Second-order bounds on the spin population of C1 in triplet m-xylylene

m-Xylylene, C₈H₈, is the planar ring C(CH₂)–CH–C(CH₂)–CH–CH–CH, numbered 1 to 6 in that order, with C7 on C1 and C8 on C3. The ring atoms lie on a circle in the yz plane, with z pointing from its centre to C2 and numbers increasing from +z towards +y, and outside bonds are radial (120° angles within substituents). Its bonds, and their symmetric copies, are C1–C2 = 1.42, C3–C4 = 1.43, C4–C5 = 1.39, C1–C7 = 1.41 and C–H = 1.09 Å. Ĥ is the Coulomb Hamiltonian of 8 π electrons (48 more are frozen) in 8 orbitals: π₁² π₂² π₃² π₄¹ π₅¹ of Hartree–Fock (ROHF) in cc-pVDZ, and the 3 virtual π combinations closest to the STO-3G space. Its rounded integrals define a finite-basis problem, not the continuum one. Energies are in Eh, with totals counted from E(ROHF) = −307.548 Eh. The spin-averaged Fock levels are π₁ −0.507, π₂ −0.373 (24% each on C1 and C3), π₃ −0.352 (35% on C5), π₄ −0.103 (42% each on C7 and C8), π₅ −0.101 (37% each on C7 and C8), π₆ 0.265 (37% on C5), π₇ 0.297 (26% each on C1 and C3) and π₈ 0.481 (18% each on C1 and C3). Percentages are uncertified weights of orbitals on atoms and, below, of vectors in excitations i → a of the ROHF determinant (only the largest are listed).

ψ is the lowest of 1192 ³B₂ states (in C₂v), and A is the spin population of C1, n↑ − n↓ on that atom for the largest S_z, averaged over its C₂v images. Operators are projected on these states. Atomic orbitals are the valence STO-3G functions, projected on the active orbitals and Löwdin-orthogonalized. Enclose ⟨A⟩ in ψ with a width quadratic in the error of the trial states φ: Ritz vectors in the Hartree–Fock determinant's Krylov spaces. A sharp floor under the second level may be used. Bounds are rounded outwards. Widths are taken from the printed bounds; other table entries, intermediate steps and diagnostics use unrounded values.

As exceptions, shares of the width and ratios quoted in the text come from the printed numbers. The bound s on the sine of φ's angle to ψ is rounded up.

The one-electron matrix of n↑ has the rounded eigenvalues 0 (×6), 0.5 (×2). Filling the unrounded ones from either end with 5 up spins and 3 down spins gives A₋ = −1 ≤ A ≤ A₊ = 1. The second ³B₂ level (28% π₂ → π₅), rounded down, is β = 0.066. A verified Cholesky factorization of Ĥ − β plus a rank-one term proves that only ψ lies below it (this step needs the whole matrix, and is not timed below). Let E and a be the means in φ, r = (Ĥ − E)φ, σ = ‖r‖ and f = (A − a)φ. By Temple and Eckart, the sine of φ's angle to ψ is at most s = σ/√(σ² + (β − E)²).

For x ⊥ φ, subtracting [Ĥ, |x⟩⟨φ| − |φ⟩⟨x|] from A leaves ⟨A⟩ unchanged since ψ is an eigenstate (the hypervirial theorem). In φ, the mean becomes a′ = a − 2⟨r, x⟩ and the spread ρ = ‖f − Kx‖, where K is Ĥ − E projected off φ. Splitting ψ along and across φ then puts ⟨A⟩ between a′ ∓ 2sρ + s²(A∓ − a′ ∓ 2σ‖x‖), and solving Kx ≈ f removes the term linear in s.

Krylov 8 has E = −0.0835 and σ = 0.01141, so s = 0.01141/√(0.01141² + 0.1495²) ≈ 0.0761. It has a = −0.1670, ‖f‖ = 0.3182 and ⟨r, f⟩ = −0.000355. On f, K has mean 0.46238 and root mean square 0.48984, so the best multiple is x = (0.46238/0.48984²) f = 1.93 f, with ρ = 0.3182×√(1 − (0.46238/0.48984)²) ≈ 0.105. With x minimizing ρ among m vectors f, Kf, …:
m | ms | ρ | ‖x‖ | a′ | 2sρ | lower | upper
0 | – | 0.318 | 0 | −0.1670 | 0.0484 | −0.23 | −0.11
1 | 29 | 0.105 | 0.613 | −0.1657 | 0.0160 | −0.187 | −0.142
2 | 61 | 0.0558 | 0.735 | −0.1649 | 0.00849 | −0.179 | −0.149
4 | 96 | 0.0260 | 0.810 | −0.1649 | 0.00396 | −0.174 | −0.154
8 | 140 | 0.00602 | 0.859 | −0.1652 | 0.000917 | −0.172 | −0.157
16 | 210 | 7.43×10⁻⁵ | 0.866 | −0.1653 | 1.13×10⁻⁵ | −0.171 | −0.158

At m = 16 the bounds are −0.1653 − 1.13×10⁻⁵ − 0.00579×(0.835 + 0.020) and −0.1653 + 1.13×10⁻⁵ + 0.00579×(1.165 + 0.020). The two terms in ρ are then 0.17% of the width, against 81% at m = 0. The last x is 36% π₂ → π₇, 14% π₁ → π₈ and 9.9% π₃ → π₆, and its largest contributions to a′ − a are 0.0012 (π₂ → π₇), 0.0011 (π₃ → π₆) and −0.00038 (π₂ → π₅).

Diagonalization gives −0.16517, from which these errors are counted. Each row uses the first m within 15% of its best width, and the last column divides its width by 0.1652, the distance from ROHF's 0.0002 to the uncertified true −0.165 (A₋ or A₊ marks a bound no better than that):
φ | dimension | σ | s | error of a | of the last a′ | width at m = 0 | m used | lower | upper | relative width
ROHF | 1 | 0.231 | 0.962 | 0.17 | −0.15 | 2.0 | 0 | A₋ | A₊ | 12
Krylov 2 | 2 | 0.110 | 0.651 | 0.10 | −0.031 | 1.9 | 4 | −0.8 | 0.6 | 8.5
Krylov 4 | 4 | 0.0437 | 0.289 | 0.031 | −0.012 | 0.57 | 8 | −0.26 | −0.06 | 1.2
Krylov 6 | 6 | 0.0296 | 0.196 | 0.0043 | −0.0028 | 0.35 | 8 | −0.205 | −0.117 | 0.53
Krylov 8 | 8 | 0.0114 | 0.0761 | −0.0019 | −0.00012 | 0.12 | 16 | −0.171 | −0.158 | 0.079
Krylov 12 | 12 | 0.00129 | 0.00860 | −0.00026 | −1.8×10⁻⁶ | 0.012 | 16 | −0.16524 | −0.16508 | 0.00097

For ROHF the commutator gains less than 15%. From Krylov 2 to Krylov 12, s falls 76-fold, the plain width 160-fold and the corrected one 8800-fold. The ROHF value, 0.000175, is first excluded by Krylov 4, and Krylov 12 proves that correlation in this space lowers ⟨A⟩ by 0.16525 to 0.16542. ⟨A⟩ is negative, as Krylov 4 is the first to prove, which no single ROHF determinant can reproduce. Of the uncertified shift, −0.165, changes of spin occupation (chiefly π₂ +0.038, π₃ +0.032, π₄ −0.058, π₅ −0.083 and π₇ +0.026) supply 0.023. The other −0.188 is off-diagonal, A_pq times the spin density matrix, with its largest terms from π₂–π₇ (2×0.250×(−0.223) ≈ −0.11), π₁–π₈ (2×0.181×(−0.114) ≈ −0.041) and π₃–π₆ (2×0.0689×(−0.195) ≈ −0.027).